A four-state model of the C5–N6 spin correlation in biuret, bounded by hand

Biuret, C₂H₅N₃O₂, has the SMILES NC(=O)NC(N)=O, whose order numbers its heavy atoms. It is held planar, with these (y, z) in Å: N1 (−0.80, 2.09), C2 (0.04, 1.01), O3 (1.26, 1.13), N4 (−0.62, −0.22), C5 (−0.07, −1.52), N6 (1.28, −1.58), O7 (−0.83, −2.48), H on N1 (−1.80, 2.04), H on N1 (−0.36, 3.00), H on N6 (1.71, −2.49), H on N6 (1.83, −0.72). The other hydrogens lie on the outer bisectors, with N–H = 1.01 Å. Take the Coulomb Hamiltonian Ĥ of 10 π electrons (44 more are frozen) in 7 orbitals: π₁² π₂² π₃² π₄² π₅² of Hartree–Fock (RHF) in cc-pVDZ, and the 2 virtual π combinations closest to the STO-3G space. A is the C5–N6 spin correlation, the scalar product of the π spins on the two atoms. Atomic orbitals are the valence STO-3G functions, projected on the active orbitals and Löwdin-orthogonalized.

Keep only the RHF determinant Φ and the normalized parts π₁ π₂ → π₆ π₇ of ĤΦ, π₅ → π₇ of AΦ and π₃² → π₆² of ĤΦ. In that order, rounding defines a finite model. With rows separated by semicolons, the energy above Φ's, in 0.01 Eh, is
H = [0, 8, 0, 5; 8, 151, 1, 0; 0, 1, 53, 0; 5, 0, 0, 108],
and A = −0.10069 + 0.001B, with
B = [0, 48, 123, 0; 48, 57, −46, 0; 123, −46, −97, 0; 0, 0, 0, 64].
Enclose ⟨B⟩ in the lowest eigenvector ψ of H, whose eigenvalue is E₀. Bounds are rounded outwards.

The bounds on s² and 2sΔ, and the second proof's energy U, are rounded up before they are used. Widths and the percentage come from the printed numbers.

Without its first row and column, H has Gershgorin discs that start at 151 − 1 = 150, 53 − 1 = 52 and 108. By interlacing, its second eigenvalue is at least β = 52. The discs of B give −266 ≤ B ≤ 171. A trial vector with mean energy U and variance σ² is within an angle of ψ whose sine s obeys s² ≤ σ²/(σ² + (β − U)²). If B has mean b and variance Δ² in it, splitting ψ along and across it gives b − 2sΔ − s²(b + 266) ≤ ⟨B⟩ ≤ b + 2sΔ + s²(171 − b).

Φ itself has U = b = 0, σ² = 8² + 5² = 89 and Δ² = 48² + 123² = 17433. So s² ≤ 89/(89 + 52²) ≈ 0.0319, 2sΔ ≤ 47.2, and ⟨B⟩ lies in [−56, 53].

First-order perturbation theory gives (1, −8/151, 0/53, −5/108), and 20 times that rounds to v = (20, −1, 0, −1). Then v·v = 402, Hv = (−13, 9, −1, −8) and Bv = (−48, 903, 2506, −64), so U = −261/402 ≈ −0.649254, σ² = 315/402 − U² ≈ 0.36205, b = −1799/402 ≈ −4.475 and Δ² = 7101845/402 − b² ≈ 17650. So s² ≤ 0.36205/(0.36205 + 52.649²) ≈ 0.000131, 2sΔ ≤ 3.05, and ⟨B⟩ lies in [−7.6, −1.4].

Correcting each entry but the first by its residual over H_ii − U gives (20, −1 − 8.4/151.6, 1/53.6, −1 + 8.6/108.6), and 25 times that rounds to v = (500, −26, 0, −23). Then v·v = 251205, Hv = (−323, 74, −26, 16) and Bv = (−1248, 22518, 62696, −1472), so U = −163792/251205 ≈ −0.6520252, σ² = 110737/251205 − U² ≈ 0.015686, b = −1175612/251205 ≈ −4.680 and Δ² = 4441573028/251205 − b² ≈ 17660. So s² ≤ 0.015686/(0.015686 + 52.652²) ≈ 5.66×10⁻⁶, 2sΔ ≤ 0.633, and ⟨B⟩ lies in [−5.4, −4.0].

A second proof needs no gap. If H + λB − L is positive, its mean in ψ gives λ⟨B⟩ ≥ L − E₀ ≥ L − U, with U = −0.65202 from the last v. Each L is just under the lowest eigenvalue of H + λB, found numerically, at the best of 12 round λ of each sign. For λ = 0.001 and L = −0.65698 that matrix is [0.65698, 8.048, 0.123, 5; 8.048, 151.71398, 0.954, 0; 0.123, 0.954, 53.55998, 0; 5, 0, 0, 108.72098]. Eliminating from the last row up, exactly but shown rounded, leaves [0.427034, 8.048, 0.123; 8.048, 151.71398, 0.954; 0.123, 0.954, 53.55998], then [0.426751, 8.045809; 8.045809, 151.696988], and finally 0.426751 − 8.045809²/151.696988 ≈ 1×10⁻⁵. All pivots are positive, so ⟨B⟩ ≥ (−0.65698 + 0.65202)/0.001 = −4.96.

For λ = −0.001 and L = −0.64797 that matrix is [0.64797, 7.952, −0.123, 5; 7.952, 151.59097, 1.046, 0; −0.123, 1.046, 53.74497, 0; 5, 0, 0, 108.58397]. Eliminating from the last row up, exactly but shown rounded, leaves [0.417733, 7.952, −0.123; 7.952, 151.59097, 1.046; −0.123, 1.046, 53.74497], then [0.417452, 7.954394; 7.954394, 151.570612], and finally 0.417452 − 7.954394²/151.570612 ≈ 7×10⁻⁶. All pivots are positive, so ⟨B⟩ ≤ (−0.64797 + 0.65202)/(−0.001) = −4.05.

The second proof's interval is 1.5 times narrower than the first proof's best. Together they put ⟨B⟩ in [−4.96, −4.05], and this model's ⟨A⟩ in [−0.10565, −0.10474]. Diagonalization (uncertified) gives E₀ = −0.65216, a second eigenvalue of 53.0 against β = 52, and ⟨B⟩ = −4.502, of whose size the width is 20%. With all ¹A′ states of these orbitals, ⟨A⟩ would be −0.1038; the bounds cover neither the truncation nor the rounding.